From DQ towards DQG, one inequality at a time: BCl at 2.1 Å, (8e, 7o)

The bond is stretched from 1.72 to 2.1 Å. H is the Coulomb Hamiltonian of 8 electrons in the 7 natural orbitals of a ¹A₁ CASSCF/cc-pVTZ solution, with 7 inner orbitals (5 a₁, 1 b₁, 1 b₂) kept full. This finite model is defined by its integrals in double precision, and its lower bounds say nothing about the continuum.

Orbitals (C2v labels; main atomic weights):
1 (b₁), 2 (b₂): Cl 3pπ
3 (a₁): σ; Cl 3p 72%, B 2p 16%
4 (a₁): σ on B; B 2s 82%, B 2p 15%
5 (b₁), 6 (b₂): B 2pπ
7 (a₁): σ*; B 2p 60%, Cl 3p 23%

The determinant Φ with occupations |2222000⟩ lies at −484.1213 hartree. E is H's lowest singlet eigenvalue, in millihartree (mEh) from there, and −E will be called the correlation energy. Starting from the DQ lower bound, how much does each short violated inequality of type G buy?

Energy bounds are rounded outwards (lower ones down, upper ones up). The gaps and percentages that follow come from the printed numbers.

⟨H⟩ is linear in the one- and two-electron density matrices (the moments), so its minimum under conditions that every state obeys is a lower bound, here certified in interval arithmetic. The minimizing moments are called the optimum. With annihilators a, occupations n = a†a and their total N, ⟨B†B⟩ ≥ 0 for any linear combination B of monomials aa (D), a†a† (Q) or a†a (G). The moments are spin-invariant, and obey the sum rules ⟨X(N − 8)⟩ = ⟨XS_z⟩ = 0 for X = 1 or a†a.

Full CI (142 ¹A₁ functions) gives a state Ψ with the leading weights |2222000⟩ 0.908, |2220200⟩ 0.030, |2220020⟩ 0.030, |2202002⟩ 0.0090, |1212101⟩ 0.0044, |2112011⟩ 0.0044 and occupations 1.990, 1.990, 1.967, 1.865, 0.073, 0.073, 0.042. Ψ proves E ≤ −67.13 and is numerically exact, so a lower bound's gap to that is its own slack. DQ gives E ≥ −235.1, a gap of 250% of the correlation energy, and DQG gives E ≥ −73.05 (8.8%, in 0.06 s). Each step below finds a few monomials that expose a violation in the last optimum, imposes the condition on all their combinations (a small block of its matrix), and minimizes again. Progress is given as a share of the way from DQ to DQG. Moments are uncertified, and those of the DQ optimum include the occupations 1.624, 1.624, 1.894, 1.640, 0.468, 0.468, 0.281.

Step 1. The optimum violates G on orbitals 5 [B 2pπ] and 7 [σ*]. Take B₁ = a†₇↓a₅↓ and B₂ = a†₅↑a₇↑.
rounded mean of | Ψ | DQ
B₁†B₁ = n₅↓(1−n₇↓) = n₅↓ − n₅↓n₇↓ | 0.034 | 0.076
B₂†B₂ = (1−n₅↑)n₇↑ = n₇↑ − n₅↑n₇↑ | 0.018 | −0.018
B₁†B₂ = a†₅↓a₇↓a†₅↑a₇↑ = a†₅↑a†₅↓a₇↓a₇↑ | 0.008 | 0.077
The last column's −0.018 for B₂ is already impossible, and the cross term makes it worse. For B = B₁ − B₂, ⟨B†B⟩ = 0.076 − 0.018 − 2×0.077 = −0.096, against 0.036 in Ψ. Then E ≥ −232.8, up by 2.3, and 1.4% of the way.

Step 2. The optimum violates G on orbitals 6 [B 2pπ] and 7 [σ*]. For B = a†₆↑a₇↑, B†B = (1−n₆↑)n₇↑ = n₇↑ − n₆↑n₇↑ has the mean 0.018 in Ψ, but −0.045 in that optimum. Then E ≥ −231.0, up by 1.8, and 2.5% of the way.

Step 3. The optimum violates G on orbitals 4 [σ on B] and 7 [σ*]. Take B₁ = a†₄↑a₇↓ and B₂ = a†₄↑a₄↓.
rounded mean of | Ψ | after step 2
B₁†B₁ = (1−n₄↑)n₇↓ = n₇↓ − n₄↑n₇↓ | 0.004 | 0.075
B₂†B₂ = (1−n₄↑)n₄↓ = n₄↓ − n₄↑n₄↓ | 0.003 | −0.004
B₁†B₂ = (1 − n₄↑)a†₇↓a₄↓ | 0.000 | 0.077
The last column's −0.004 for B₂ is already impossible, and the cross term makes it worse. For B = B₁ − B₂, ⟨B†B⟩ = 0.075 − 0.004 − 2×0.077 = −0.083, against 0.007 in Ψ. Then E ≥ −229.1, up by 1.9, and 3.7% of the way.

Step 4. The optimum violates G on orbitals 2 [Cl 3pπ], 4 [σ on B], 6 [B 2pπ] and 7 [σ*]. Take B₁ = a†₆↑a₂↑, B₂ = a†₄↑a₇↑ and B₃ = a†₄↓a₇↓.
rounded mean of | Ψ | after step 3
B₁†B₁ = n₂↑(1−n₆↑) = n₂↑ − n₂↑n₆↑ | 0.963 | 0.771
B₂†B₂ = (1−n₄↑)n₇↑ = n₇↑ − n₄↑n₇↑ | 0.006 | 0.112
B₃†B₃ = (1−n₄↓)n₇↓ = n₇↓ − n₄↓n₇↓ | 0.006 | 0.112
B₁†B₂ = a†₂↑a₆↑a†₄↑a₇↑ = a†₂↑a†₄↑a₇↑a₆↑ | 0.020 | 0.313
B₁†B₃ = a†₂↑a₆↑a†₄↓a₇↓ = a†₂↑a†₄↓a₇↓a₆↑ | 0.020 | 0.314
B₂†B₃ = a†₇↑a₄↑a†₄↓a₇↓ = −a†₄↓a†₇↑a₇↓a₄↑ | 0.002 | 0.022
For B = B₁ − B₂ − B₃, the last column gives ⟨B†B⟩ = 0.771 + 0.112 + 0.112 − 2×0.313 − 2×0.314 + 2×0.022 = −0.215, against 0.899 in Ψ. Then E ≥ −226.9, up by 2.2, and 5.1% of the way.

Step 5. The optimum violates G on orbitals 1 [Cl 3pπ], 4 [σ on B], 5 [B 2pπ] and 7 [σ*]. Take B₁ = a†₅↑a₁↑, B₂ = a†₅↓a₁↓ and B₃ = a†₄↑a₇↑.
rounded mean of | Ψ | after step 4
B₁†B₁ = n₁↑(1−n₅↑) = n₁↑ − n₁↑n₅↑ | 0.963 | 0.751
B₂†B₂ = n₁↓(1−n₅↓) = n₁↓ − n₁↓n₅↓ | 0.963 | 0.751
B₃†B₃ = (1−n₄↑)n₇↑ = n₇↑ − n₄↑n₇↑ | 0.006 | 0.140
B₁†B₂ = a†₁↑a₅↑a†₅↓a₁↓ = −a†₁↑a†₅↓a₅↑a₁↓ | 0.004 | 0.140
B₁†B₃ = a†₁↑a₅↑a†₄↑a₇↑ = a†₁↑a†₄↑a₇↑a₅↑ | 0.020 | 0.311
B₂†B₃ = a†₁↓a₅↓a†₄↑a₇↑ = a†₁↓a†₄↑a₇↑a₅↓ | 0.020 | 0.319
For B = B₁ + B₂ − 3B₃, the last column gives ⟨B†B⟩ = 0.751 + 0.751 + 9×0.140 + 2×0.140 − 6×0.311 − 6×0.319 = −0.738, against 1.748 in Ψ. Then E ≥ −225.0, up by 1.9, and 6.2% of the way.

Step 6. The optimum violates G on orbitals 6 [B 2pπ] and 7 [σ*]. Take B₁ = a†₇↑a₆↓ and B₂ = a†₆↑a₇↓.
rounded mean of | Ψ | after step 5
B₁†B₁ = n₆↓(1−n₇↑) = n₆↓ − n₆↓n₇↑ | 0.034 | 0.058
B₂†B₂ = (1−n₆↑)n₇↓ = n₇↓ − n₆↑n₇↓ | 0.018 | −0.005
B₁†B₂ = a†₆↓a₇↑a†₆↑a₇↓ = −a†₆↑a†₆↓a₇↓a₇↑ | −0.008 | −0.046
The last column's −0.005 for B₂ is already impossible, and the cross term makes it worse. For B = B₁ + B₂, ⟨B†B⟩ = 0.058 − 0.005 − 2×0.046 = −0.039, against 0.036 in Ψ. Then E ≥ −224.4, up by 0.6, and 6.6% of the way.

Step 7. The optimum violates G on orbitals 3 [σ] and 4 [σ on B]. Take B₁ = a†₄↑a₄↓ and B₂ = a†₃↑a₄↓.
rounded mean of | Ψ | after step 6
B₁†B₁ = (1−n₄↑)n₄↓ = n₄↓ − n₄↑n₄↓ | 0.003 | 0.031
B₂†B₂ = (1−n₃↑)n₄↓ = n₄↓ − n₃↑n₄↓ | 0.014 | 0.015
B₁†B₂ = −n₄↓a†₃↑a₄↑ | −0.005 | −0.047
In the last column the cross term's size exceeds the Cauchy–Schwarz limit √(0.031×0.015) = 0.022. For B = B₁ + B₂, ⟨B†B⟩ = 0.031 + 0.015 − 2×0.047 = −0.048, against 0.007 in Ψ. Then E ≥ −223.2, up by 1.2, and 7.3% of the way.

Step 8. The optimum violates G on orbitals 1 [Cl 3pπ], 4 [σ on B] and 5 [B 2pπ]. Take B₁ = a†₅↑a₄↓, B₂ = a†₁↑a₄↓ and B₃ = a†₄↑a₁↓.
rounded mean of | Ψ | after step 7
B₁†B₁ = n₄↓(1−n₅↑) = n₄↓ − n₄↓n₅↑ | 0.928 | 0.755
B₂†B₂ = (1−n₁↑)n₄↓ = n₄↓ − n₁↑n₄↓ | 0.004 | 0.062
B₃†B₃ = n₁↓(1−n₄↑) = n₁↓ − n₁↓n₄↑ | 0.067 | 0.026
B₁†B₂ = −n₄↓a†₁↑a₅↑ | 0.000 | 0.180
B₁†B₃ = a†₄↓a₅↑a†₄↑a₁↓ = a†₄↑a†₄↓a₅↑a₁↓ | 0.000 | 0.081
B₂†B₃ = a†₄↓a₁↑a†₄↑a₁↓ = −a†₄↑a†₄↓a₁↓a₁↑ | −0.004 | −0.040
For B = B₁ − 2B₂ − 2B₃, the last column gives ⟨B†B⟩ = 0.755 + 4×0.062 + 4×0.026 − 4×0.180 − 4×0.081 − 8×0.040 = −0.257, against 1.180 in Ψ. Then E ≥ −222.4, up by 0.8, and 7.8% of the way.

Step 9. The optimum violates G on orbitals 1, 2 [Cl 3pπ] and 5, 6 [B 2pπ]. Take B₁ = a†₅↑a₂↓ and B₂ = a†₁↑a₆↓.
rounded mean of | Ψ | after step 8
B₁†B₁ = n₂↓(1−n₅↑) = n₂↓ − n₂↓n₅↑ | 0.959 | 0.610
B₂†B₂ = (1−n₁↑)n₆↓ = n₆↓ − n₁↑n₆↓ | 0.001 | 0.000
B₁†B₂ = a†₂↓a₅↑a†₁↑a₆↓ = −a†₁↑a†₂↓a₆↓a₅↑ | 0.017 | 0.141
In the last column B₂ has a mean square of about zero, which by Cauchy–Schwarz leaves no room for such a cross term. For B = B₁ − 3B₂, ⟨B†B⟩ = 0.610 + 9×0.000 − 6×0.141 = −0.236, against 0.866 in Ψ. Then E ≥ −222.0, up by 0.4, and 8.1% of the way.

Step 10. The optimum violates G on orbitals 2 [Cl 3pπ], 4 [σ on B] and 6 [B 2pπ]. Take B₁ = a†₆↑a₄↓, B₂ = a†₂↑a₄↓ and B₃ = a†₄↑a₂↓.
rounded mean of | Ψ | after step 9
B₁†B₁ = n₄↓(1−n₆↑) = n₄↓ − n₄↓n₆↑ | 0.928 | 0.756
B₂†B₂ = (1−n₂↑)n₄↓ = n₄↓ − n₂↑n₄↓ | 0.004 | 0.064
B₃†B₃ = n₂↓(1−n₄↑) = n₂↓ − n₂↓n₄↑ | 0.067 | 0.029
B₁†B₂ = −n₄↓a†₂↑a₆↑ | 0.000 | 0.187
B₁†B₃ = a†₄↓a₆↑a†₄↑a₂↓ = a†₄↑a†₄↓a₆↑a₂↓ | 0.000 | 0.085
B₂†B₃ = a†₄↓a₂↑a†₄↑a₂↓ = −a†₄↑a†₄↓a₂↓a₂↑ | −0.004 | −0.043
For B = B₁ − 2B₂ − 2B₃, the last column gives ⟨B†B⟩ = 0.756 + 4×0.064 + 4×0.029 − 4×0.187 − 4×0.085 − 8×0.043 = −0.304, against 1.180 in Ψ. Then E ≥ −220.5, up by 1.5, and 9.0% of the way.

Some later steps, taken in the same way:
step | type | the block's lowest eigenvalue | E ≥ | of the way | gap over −E
15 | G | −0.013 | −209.9 | 16% | 213%
20 | G | −0.019 | −208.3 | 17% | 210%
30 | G | −0.015 | −205.6 | 18% | 206%
40 | G | −0.0097 | −204.3 | 19% | 204%

At step 10, withdrawing the block of step 1, 2, 3, 4, 5, 6, 7, 8, 9 or 10 would cost 0.2, under 0.1, 4.4, 1.3, 1.9, 0.4, 2.6, 2.1, 0.2 or 1.5 mEh. After step 40, the whole matrix still has an eigenvalue of −1.0 in G.